A ground-state mean from energy bounds: a multi-spin Ising model in a transverse field on an infinite decorated chain of three sites per cell

Each site has a spin ½ with Pauli matrices X, Y, Z, and a string is a product of these. H is the sum of h over all shifts of the site numbers by multiples of 3. Its ground-state energy is e₀ for each copy of h. Enclose ⟨O⟩ in any ground state that those shifts leave unchanged, for
  (a) h = 2Z₁Z₂Z₅ + 2Z₂Z₃Z₄ + 2Z₂Z₄Z₅ − X₁ − X₂ − X₃
    O = −Z₁Z₂Z₅ − Z₂Z₃Z₄ − Z₂Z₄Z₅
  (b) h = −Z₁Z₂Z₅ − Z₂Z₃Z₄ + Z₂Z₄Z₅ − 5X₁ − 4X₂ − 3X₃
    O = X₃
  (c) h = −2Z₁Z₂Z₅ − 2Z₂Z₃Z₄ − 2Z₂Z₄Z₅ − X₁ − X₂ − 2X₃
    O = Z₂Z₃Z₄

Bounds are rounded outwards (lower ones down, upper ones up). Percentages come from the rounded numbers as printed.

(a) For an upper bound, take these blocks side by side (unnormalized, with Z = 1 on ↑), repeated every three sites:
  |↓↑⟩ + 7|↓↓⟩ on sites 2 and 4, with ⟨X₂⟩ = 0, ⟨Z₂⟩ = −1, ⟨X₄⟩ = 7/25, ⟨Z₄⟩ = −24/25, ⟨Z₂Z₄⟩ = 24/25
  |↑⟩ + 4|↓⟩ on site 3, with ⟨X₃⟩ = 8/17, ⟨Z₃⟩ = −15/17
A term's mean is the product of its parts' means in the blocks. This gives ⟨h⟩ = 2·(−24/25)·(−1)·(−1) + 2·(24/25)·(−15/17) + 2·(24/25)·(−1) − 7/25 − 8/17 = −2671/425 ≤ −6.2847.

From here on, consider only states that H's shifts leave unchanged, so that a string and its shifts have the same mean. If K = h + λO has ⟨K⟩ ≥ L in every such state, then in a ground state λ⟨O⟩ is at least L minus the trial energy.

For λ = 1, K = Z₁Z₂Z₅ + Z₂Z₃Z₄ + Z₂Z₄Z₅ − X₁ − X₂ − X₃. On any set of mutually anticommuting strings P, Σ⟨P⟩² ≤ 1, because the operator Σ⟨P⟩P has the mean Σ⟨P⟩² and squares to that same number. These inequalities can be added with weights. The weighted sets
  1 × {Z₂Z₃Z₄, X₃}
  1 × {Z₁Z₂Z₅, X₁}
  1 × {Z₂Z₄Z₅, X₂}
add up to ⟨Z₁Z₂Z₅⟩² + ⟨Z₂Z₃Z₄⟩² + ⟨Z₂Z₄Z₅⟩² + ⟨X₁⟩² + ⟨X₂⟩² + ⟨X₃⟩² ≤ 3. By Cauchy–Schwarz, with each squared coupling divided by its coefficient in that sum,
  ⟨K⟩² ≤ 3·(1 + 1 + 1 + 1 + 1 + 1) = 18,
so ⟨O⟩ ≥ (−√18 + 6.2847) ≥ 2.042.

For λ = −4, K = 6Z₁Z₂Z₅ + 6Z₂Z₃Z₄ + 6Z₂Z₄Z₅ − X₁ − X₂ − X₃. The weighted sets
  1 × {Z₂Z₃Z₄, X₃}
  1 × {Z₁Z₂Z₅, X₁}
  1 × {Z₂Z₄Z₅, X₂}
add up to ⟨Z₁Z₂Z₅⟩² + ⟨Z₂Z₃Z₄⟩² + ⟨Z₂Z₄Z₅⟩² + ⟨X₁⟩² + ⟨X₂⟩² + ⟨X₃⟩² ≤ 3. By Cauchy–Schwarz,
  ⟨K⟩² ≤ 3·(36 + 36 + 36 + 1 + 1 + 1) = 333,
so ⟨O⟩ ≤ (√333 − 6.2847)/4 ≤ 2.991.

Hence 2.042 ≤ ⟨O⟩ ≤ 2.991, which is 16% of [−3, 3]. Numerically (uncertified, on a ring of 12 sites) ⟨O⟩ ≈ 2.815.

(b) For an upper bound, take the state with X₁ = X₂ = X₃ = 1, repeated every three sites. Only products of the fixed strings have nonzero means, so ⟨Z₁Z₂Z₅⟩ = ⟨Z₂Z₃Z₄⟩ = ⟨Z₂Z₄Z₅⟩ = 0. This gives ⟨h⟩ = −5 − 4 − 3 = −12.

For λ = 3, K = −Z₁Z₂Z₅ − Z₂Z₃Z₄ + Z₂Z₄Z₅ − 5X₁ − 4X₂. The weighted sets
  3 × {Z₂Z₃Z₄, X₂}
  3 × {Z₁Z₂Z₅, X₁}
  1 × {Z₂Z₄Z₅, X₂}
  2 × {Z₂Z₄Z₅, X₄}
add up to 3⟨Z₁Z₂Z₅⟩² + 3⟨Z₂Z₃Z₄⟩² + 3⟨Z₂Z₄Z₅⟩² + 5⟨X₁⟩² + 4⟨X₂⟩² ≤ 9. By Cauchy–Schwarz,
  ⟨K⟩² ≤ 9·(1/3 + 1/3 + 1/3 + 25/5 + 16/4) = 90,
so ⟨O⟩ ≥ (−√90 + 12)/3 ≥ 0.837.

From above we keep the trivial ⟨O⟩ ≤ 1.

Hence 0.837 ≤ ⟨O⟩ ≤ 1.000, which is 8.2% of [−1, 1]. Numerically ⟨O⟩ ≈ 0.996.

(c) For an upper bound, take these blocks side by side, repeated every three sites:
  7|↓↑⟩ + |↓↓⟩ on sites 2 and 4, with ⟨X₂⟩ = 0, ⟨Z₂⟩ = −1, ⟨X₄⟩ = 7/25, ⟨Z₄⟩ = 24/25, ⟨Z₂Z₄⟩ = −24/25
  2|↑⟩ + 5|↓⟩ on site 3, with ⟨X₃⟩ = 20/29, ⟨Z₃⟩ = −21/29
This gives ⟨h⟩ = −2·(24/25)·(−1)·(−1) − 2·(−24/25)·(−21/29) − 2·(−24/25)·(−1) − 7/25 − 2·(20/29) = −999/145 ≤ −6.8896.

For λ = 3/2, K = −2Z₁Z₂Z₅ − (1/2)Z₂Z₃Z₄ − 2Z₂Z₄Z₅ − X₁ − X₂ − 2X₃. The weighted sets
  1 × {Z₂Z₃Z₄, X₃}
  1 × {Z₁Z₂Z₅, X₁}
  1 × {Z₂Z₄Z₅, X₂}
add up to ⟨Z₁Z₂Z₅⟩² + ⟨Z₂Z₃Z₄⟩² + ⟨Z₂Z₄Z₅⟩² + ⟨X₁⟩² + ⟨X₂⟩² + ⟨X₃⟩² ≤ 3. By Cauchy–Schwarz,
  ⟨K⟩² ≤ 3·(4 + (1/4)/1 + 4 + 1 + 1 + 4) = 171/4,
so ⟨O⟩ ≥ (−√(171/4) + 6.8896)/(3/2) ≥ 0.234.

For λ = −4, K = −2Z₁Z₂Z₅ − 6Z₂Z₃Z₄ − 2Z₂Z₄Z₅ − X₁ − X₂ − 2X₃. The weighted sets
  2 × {Z₂Z₃Z₄, X₂}
  10 × {Z₂Z₃Z₄, X₃}
  4 × {Z₁Z₂Z₅, X₁}
  3 × {Z₂Z₄Z₅, X₂}
  1 × {Z₂Z₄Z₅, X₄}
add up to 4⟨Z₁Z₂Z₅⟩² + 12⟨Z₂Z₃Z₄⟩² + 4⟨Z₂Z₄Z₅⟩² + 5⟨X₁⟩² + 5⟨X₂⟩² + 10⟨X₃⟩² ≤ 20. By Cauchy–Schwarz,
  ⟨K⟩² ≤ 20·(4/4 + 36/12 + 4/4 + 1/5 + 1/5 + 4/10) = 116,
so ⟨O⟩ ≤ (√116 − 6.8896)/4 ≤ 0.971.

Hence 0.234 ≤ ⟨O⟩ ≤ 0.971, which is 37% of [−1, 1]. Numerically ⟨O⟩ ≈ 0.683.